Effective mass along ∇y from the ground state's density, in a centred rectangular lattice with plane group c2mm

In the infinite continuum, H = −∇² + (∇²√ρ)/√ρ has ground state √ρ, where

ρ = 1 + 0.6 C₁
C₁ = cos x cos y

The coordinates are the phases of the reciprocal basis vectors, in which ∇² = ∂x² + 1.5∂y². For small k along ∇y the lowest band is φ|k|². Bound φ = m/m*, which is also a mean-field condensate's superfluid fraction at this density.

Bounds are rounded outwards (lower ones down, upper ones up). Percentages come from the printed numbers.

For periodic u, the state √ρ exp(iκ(y + u)) has energy κ²J, where J = ⟨ρ|∇(y + u)|²⟩ is a mean over the cell. The best u is exact to order κ², so φ = min J/1.5. Term by term, 0.4 ≤ ρ ≤ 1.6, so φ ≥ 0.4. By Cauchy–Schwarz, any conserved current also gives a lower bound. A uniform one gives φ ≥ 1/⟨1/ρ⟩ ≥ 0.89, and straight streamlines (Leggett) the mean of each line's harmonic mean, φ ≥ 0.90. At fixed y, ρ averages to 1, so no u(y) improves on φ ≤ 1.

Any u has a residual r = ∇·ρ∇(y + u), and correcting it would lower J by exactly ⟨r (−∇·ρ∇)⁻¹ r⟩. Replacing ρ there by its extremes puts the minimum between J − R/0.4 and J − R/1.6, where R = ⟨r (−∇²)⁻¹ r⟩. These three waves are needed, with −∇²f = tf:

wave | t | mean square
f₁ = cos x sin y | 2.5 | 1/4
f₂ = sin 2y | 6 | 1/2
f₃ = cos 2x sin 2y | 10 | 1/4

∇y·∇C₁ = −1.5 f₁. So u = 0 has r = −0.9 f₁ and R = 0.9²×(1/4)/2.5 ≈ 0.08100, giving 0.865 ≤ φ ≤ 0.967, which gains nothing from below. Next vary u in f₁.

−∇·(C₁∇f₁) = (3/4) f₂ + (5/4) f₃

With coefficient c₁, J = 1.5 + 0.45 c₁ + 0.625 c₁². Near its minimum, u = −0.36 f₁ has J ≈ 1.41900 and
r = 0.162 f₂ + 0.27 f₃.
Then R ≈ 0.00401 (55% from f₂ and the rest from f₃), so 0.9393 ≤ φ ≤ 0.9444. The best u has the symmetry of ∇y·∇ρ, and all such waves up to a cutoff give:

symmetrized waves in u | J/1.5 ≤ | φ ≥ | φ ≤ | width/(1 − φ) | time
1 with t ≤ 2.5 | 0.9461 | 0.9393 | 0.9444 | 8.9% | 1 ms
3 with t ≤ 10 | 0.94319 | 0.94261 | 0.94305 | 0.77% | 0.7 ms
7 with t ≤ 22.5 | 0.942936 | 0.942887 | 0.942924 | 0.065% | 0.6 ms
16 with t ≤ 50.5 | 0.94291224 | 0.94291171 | 0.94291211 | 0.00070% | 0.8 ms

So 1.06054423 ≤ m*/m ≤ 1.06054469. Second order in ρ − 1 gives 1 − 0.08100/1.5, which is provably too high, by about 5.4% of 1 − φ. Along ∇x, φ lies in [0.9623, 0.9624], so that direction is lighter.

Changing the modulation gives:

ρ | second order | certified φ
1 + 0.3 C₁ | 0.9865 | [0.9863, 0.9864]